Lower bounds from spin-reflection positivity for a C₁₀H₁₀ hydrocarbon with one square in the Pariser–Parr–Pople model

The molecule is C₁₀H₁₀, with the SMILES C=CC1=C(C=C)C(=C)C1=C. Its 10 carbons, numbered in that order, have one π orbital each, and the 10 bonds are 1–2–3–4–5–6, 7–8, 9–10, 3–9, 4–7 and 7–9. The Hamiltonian is H = −t Σ hᵢⱼ + U Σ nᵢ↑nᵢ↓ + Σ Vᵢⱼ(nᵢ − 1)(nⱼ − 1), where hᵢⱼ = Σσ (c†ᵢσ cⱼσ + h.c.) hops along a bond. Here t = 2.4 eV and U = 11.26 eV. The geometry is idealized as flat, with bonds of 1.4 Å, regular rings, radial bonds from the rings and 120° angles in the chains; 1–2–3–4 and 3–4–5–6 are trans. The last sum has each pair of atoms once. At r Å apart, Vᵢⱼ is Ohno's form U/√(1 + (Ur/14.4)²) rounded to 0.01 eV, which at the shortest distances gives 7.59 eV at 1.40 Å, 6.11 eV at 1.98 Å and 5.25 eV at 2.425 Å.

E(M) is the lowest energy of this finite lattice model with 10 π electrons and Sᶻ = M, that is, with total spin at least M. We certify these energies and the spin gap.

Bounds are rounded outwards (lower ones down, upper ones up), unless marked ≈. Differences and percentages come from the printed numbers, and errors marked < are rounded up.

Atoms 1, 3, 5, 7 and 10 form one sublattice, against five in the other, and we start from half the difference, M = 0. Exchange particles and holes for the down spins, with a sign on one sublattice. A state becomes a 252×252 matrix W, indexed by the occupations a of five up electrons and b of five down holes. H acts as L(W) = TW + WT + D∘W, where T is the spinless hopping, ∘ multiplies entries, and D(a, b) = ½Σᵢⱼ Vᵢⱼ(aᵢ − bᵢ)(aⱼ − bⱼ) with Vᵢᵢ = 11.26 eV. Moving one electron from atom 1 to 2 costs D = 11.26 − 7.59 = 3.67 eV. The matrix V has no eigenvalue below 1.60 eV, so the cross term −a·Vb is minus a Gram matrix.

Replacing a Hermitian W by |W| can't raise that term and changes no other, so some lowest state has W₀ ⪰ 0 (Lieb). If W ≻ 0 and L(W) ⪰ eW, then E(0) tr(W₀W) = tr(W₀L(W)) ≥ e tr(W₀W). This matrix form of Barta's bound needs only 252×252 factorizations for 63,504 amplitudes. The Hückel levels are ±5.880, ±3.205, ±3.026, ±1.715 and ±0.814 eV. W = 1 has L(W) = 2T, so the lowest five give e ≈ 2×(−14.640) = −29.280 eV. The best determinant found gives −19.04101 eV and a converged Lanczos vector −20.67414 eV. Errors below are measured from the latter, as shares of the correlation energy between the two, 1.63313 eV.

The matrix exp(−βT) is a projected spin-density-wave state, and multiplying its entries by exp(−gD), a Jastrow factor, keeps it positive (β and g are in 1/eV). With tr W² = 1 and δ = 10⁻⁷ added to the diagonal, the largest e and the Rayleigh quotient bracket E(0) (a dash is below −100):

β | g = 0 | g = 0.02 | g = 0.05 | g = 0.07 | g = 0.1
0.3 | [−30.5, −18.5] | [−23.0, −18.3] | [−22.4, −17.7] | [−22.7, −17.3] | [−23.2, −16.5]
0.5 | [–, −19.5] | [−63, −19.81] | [−23.3, −19.88] | [−21.56, −19.76] | [−22.3, −19.3]
0.7 | [–, −19.4] | [−100, −19.92] | [−37, −20.31] | [−24.1, −20.38] | [−22.3, −20.24]
1.5 | [–, −18.7] | [–, −19.4] | [−63, −20.10] | [−44, −20.37] | [−39, −20.51]
3 | [–, −18.4] | [–, −19.2] | [−99, −19.95] | [–, −20.24] | [–, −20.43]
10 | [–, −18.4] | [–, −19.1] | [–, −19.93] | [–, −20.23] | [–, −20.42]

The best lower bound here, at β = 0.5 and g = 0.07, errs by 54%, and the best upper bound, at β = 1.5 and g = 0.1, by 10%. The latter state's own lower bound is worse than that of W = 1. Lanczos vectors grown from W = 1 needn't be positive, so δ is tuned for their lower bounds.

steps | least eigenvalue of W | δ | E(0) ≥ | error | E(0) ≤ | error
4 | −0.04 | 0.1 | −24.12 | 211% | −17.086 | 220%
8 | −0.01 | 0.1 | −22.03 | 83% | −20.381 | 18%
12 | −0.002 | 0.03 | −22.81 | 131% | −20.663 | 0.68%
16 | −3×10⁻⁴ | 0.001 | −21.10 | 26% | −20.67380 | 0.021%
24 | −2×10⁻⁶ | 10⁻⁴ | −20.694 | 1.2% | −20.67414 | <0.0007%

After 72 Lanczos steps, W's eigenvalues begin 0.893, 0.286, 0.189, 0.158 and 0.143. With δ = 10⁻⁷ it proves −20.67416 ≤ E(0) ≤ −20.67414 eV, in 0.4 s. Other sectors go the same way.

M | size of W | free electrons | E(M) ≥ | E(M) ≤ | E(M) − E(M − 1)
0 | 252 | −29.280 | −20.6742 | −20.6741 | –
1 | 210 | −27.652 | −19.4877 | −19.4876 | [1.1864, 1.1866]
2 | 120 | −24.222 | −17.0308 | −17.0307 | [2.4568, 2.4570]
3 | 45 | −18.170 | −12.7999 | −12.7998 | [4.2308, 4.2310]
4 | 10 | −11.760 | −8.3817 | −8.3816 | [4.4181, 4.4183]
5 | 1 | 0.000 | 0.0000 | 0.0000 | [8.3816, 8.3817]

So the ground state is a singlet, and the lowest state of higher spin is 1.1864 to 1.1866 eV above it, against 1.628 eV for free electrons.